Entropy of the two-species Widom–Rowlinson gas on the bilayer trellis lattice

The infinite bilayer trellis lattice has sites A, B, C and D in each cell (x,y). The bonds are A–A(1,0), A–B, A–C, A–C(−1,0), A–C(0,−1), B–B(1,0), B–D, B–D(−1,0), B–D(0,−1), C–C(1,0), C–D, D–D(1,0) and their translates, where a bare letter means cell 0. Each site is empty (0, with n = 0) or holds a particle a or b (n = 1). cᵢⱼ is 1 for two particles of different species and otherwise 0. The Boltzmann weight has a factor (1 − cᵢⱼ) for each bond. Z sums these weights on a box of N sites with free boundaries. Bound p = lim (ln Z)/N, the entropy per site.

Bounds are rounded outwards (lower ones down, upper ones up), and the gaps between them come from the printed numbers.

Give the states 0, a, b independent probabilities (1/2, 1/2, 0) on every site, which breaks no exclusion. No state has an entropy above p, so p ≥ 0.6931.

Order the sites by y, then x, then letter, and write the weight as a product of one factor W per site, which depends on that site and on a few earlier ones, its shield. Summing over the last site turns its W into a number R(shield), and so on backwards, so each site multiplies Z by between min R and max R. Moving a positive factor from some sites in one W to their translates in another leaves p unchanged, and can make R more even. Each site is numbered 0, and its shield 1, 2, … is the first k of its list, but always includes those before the semicolon, with which it interacts.
A: C(−1,0), A(−1,0), C(0,−1); D(−1,0), C(1,−1), B(−1,0), D(0,−1), D(1,−1)
B: A, D(−1,0), B(−1,0), D(0,−1); D(1,−1), D(2,−1), C(−1,0), C(1,−1)
C: A, C(−1,0); B, C(1,−1), D(−1,0), C(2,−1), D(1,−1), D(2,−1)
D: C, B, D(−1,0); D(1,−1), D(2,−1), A, C(1,−1), C(2,−1)
Shield states are listed up to permuting the species. States that break an exclusion within the shield cannot occur, and are left out.

With nothing moved, only the sites that interact with site 0 matter.
A: With the exclusion already obeyed on 1–2, W = (1 − c₀₁)(1 − c₀₂)(1 − c₀₃), so R(000) = 3, R(0ab) = R(a0b) = R(aab) = 1, and otherwise R = 2.
B: With the exclusion already obeyed on 2–3, W = (1 − c₀₁)(1 − c₀₂)(1 − c₀₃)(1 − c₀₄), so R(0000) = 3, R(000a) = R(00a0) = R(00aa) = R(0a00) = R(0a0a) = R(0aa0) = R(0aaa) = R(a000) = R(a00a) = R(a0a0) = R(a0aa) = R(aa00) = R(aa0a) = R(aaa0) = R(aaaa) = 2, and otherwise R = 1.
C: With the exclusion already obeyed on 1–2, W = (1 − c₀₁)(1 − c₀₂), so R(00) = 3, R(0a) = R(a0) = R(aa) = 2.
D: With the exclusion already obeyed on 2–3, W = (1 − c₀₁)(1 − c₀₂)(1 − c₀₃), so R(000) = 3, R(a0b) = R(ab0) = R(abb) = 1, and otherwise R = 2.
Hence 1 × 1 × 2 × 1 ≤ e^(4p) ≤ 3 × 3 × 3 × 3, and 0.173 ≤ p ≤ 1.099.

At k = 2, move factors from 2 of A to 0 of A; 1 of A to 0 of C; 2 of C to 0 of C; 2 of D to 0 of B; 3 of D to 0 of D; 1,2 of A to 0,1 of C and 2,3 of D to 0,2 of B.
A: With the exclusion already obeyed on 1–2, W = (1 − c₀₁)(1 − c₀₂)(1 − c₀₃) · (2/3)^(n₀ − n₁ + n₁n₂ − n₂), so R(000) = 1 + 2×2/3 = 7/3, R(00a) = 1 + 2/3 = 5/3, R(0ab) = R(a0b) = R(aab) = 3/2, and otherwise R = 5/2.
B: With the exclusion already obeyed on 2–3, W = (1 − c₀₁)(1 − c₀₂)(1 − c₀₃)(1 − c₀₄) · (2/3)^(n₀ − n₀n₂), so R(0000) = 1 + 2×2/3 = 7/3, R(000a) = R(00a0) = R(00aa) = R(a000) = R(a00a) = R(a0a0) = R(a0aa) = 1 + 2/3 = 5/3, R(0a00) = R(0a0a) = R(0aa0) = R(0aaa) = R(aa00) = R(aa0a) = R(aaa0) = R(aaaa) = 2, and otherwise R = 1.
C: With the exclusion already obeyed on 1–2, W = (1 − c₀₁)(1 − c₀₂) · (2/3)^(n₀ − n₀n₁) · (4/5)^(n₀ − n₂), so R(00) = 1 + 2×8/15 = 31/15, R(0a) = 5/4 + 2/3 = 23/12, R(a0) = 1 + 4/5 = 9/5, R(aa) = 5/4 + 1 = 9/4.
D: With the exclusion already obeyed on 2–3, W = (1 − c₀₁)(1 − c₀₂)(1 − c₀₃) · (3/2)^(−n₀ + n₂ − n₂n₃ + n₃), so R(000) = 1 + 2×2/3 = 7/3, R(a00) = 1 + 2/3 = 5/3, R(a0b) = R(ab0) = R(abb) = 3/2, and otherwise R = 5/2.
Hence 3/2 × 1 × 9/5 × 3/2 ≤ e^(4p) ≤ 5/2 × 7/3 × 9/4 × 5/2, and 0.349 ≤ p ≤ 0.873.

Next, arbitrary moved factors are optimized for each side separately, the lower one by a local search, which tries breaking the symmetry only up to k = 7. The upper bound is then the Markov entropy decomposition, which replaces the entropy per site by that of a site given its shield. Gaps are relative to Δ ≈ 0.711, the midpoint of the best bounds.
k | shield states | p ≥ | p ≤ | gap/Δ | time
2 | 58 | 0.695 | 0.791 | 14% | 0.5 s
3 | 63 | 0.695 | 0.791 | 14% | 0.4 s
4 | 116 | 0.695 | 0.790 | 13% | 0.5 s
5 | 261 | 0.695 | 0.753 | 8.2% | 0.9 s
6 | 569 | 0.696 | 0.745 | 6.9% | 2 s
7 | 1,294 | 0.696 | 0.732 | 5.1% | 11 s
8 | 2,826 | 0.696 | 0.726 | 4.2% | 14 s

The Bethe approximation, 0.7031, is not excluded by the bounds. At k = 6, the upper bound is 1.099 with nothing moved, 0.882 with one-site factors, 0.774 with pairs, 0.748 with triples and 0.745 with four-site factors, as with all factors.

The local distribution that attains the k = 8 upper bound has, uncertified, ⟨nᵢ⟩ = 0.446, against 0.500 in the product state. With an added weight w^(nᵢ) for each site, w = 2/3 gives p ≤ 0.565 and w = 3/2 gives p ≤ 0.930. As p is convex in ln w, with slope ⟨nᵢ⟩, chords to p ≥ 0.696 prove 0.32 ≤ ⟨nᵢ⟩ ≤ 0.58, averaged over sites.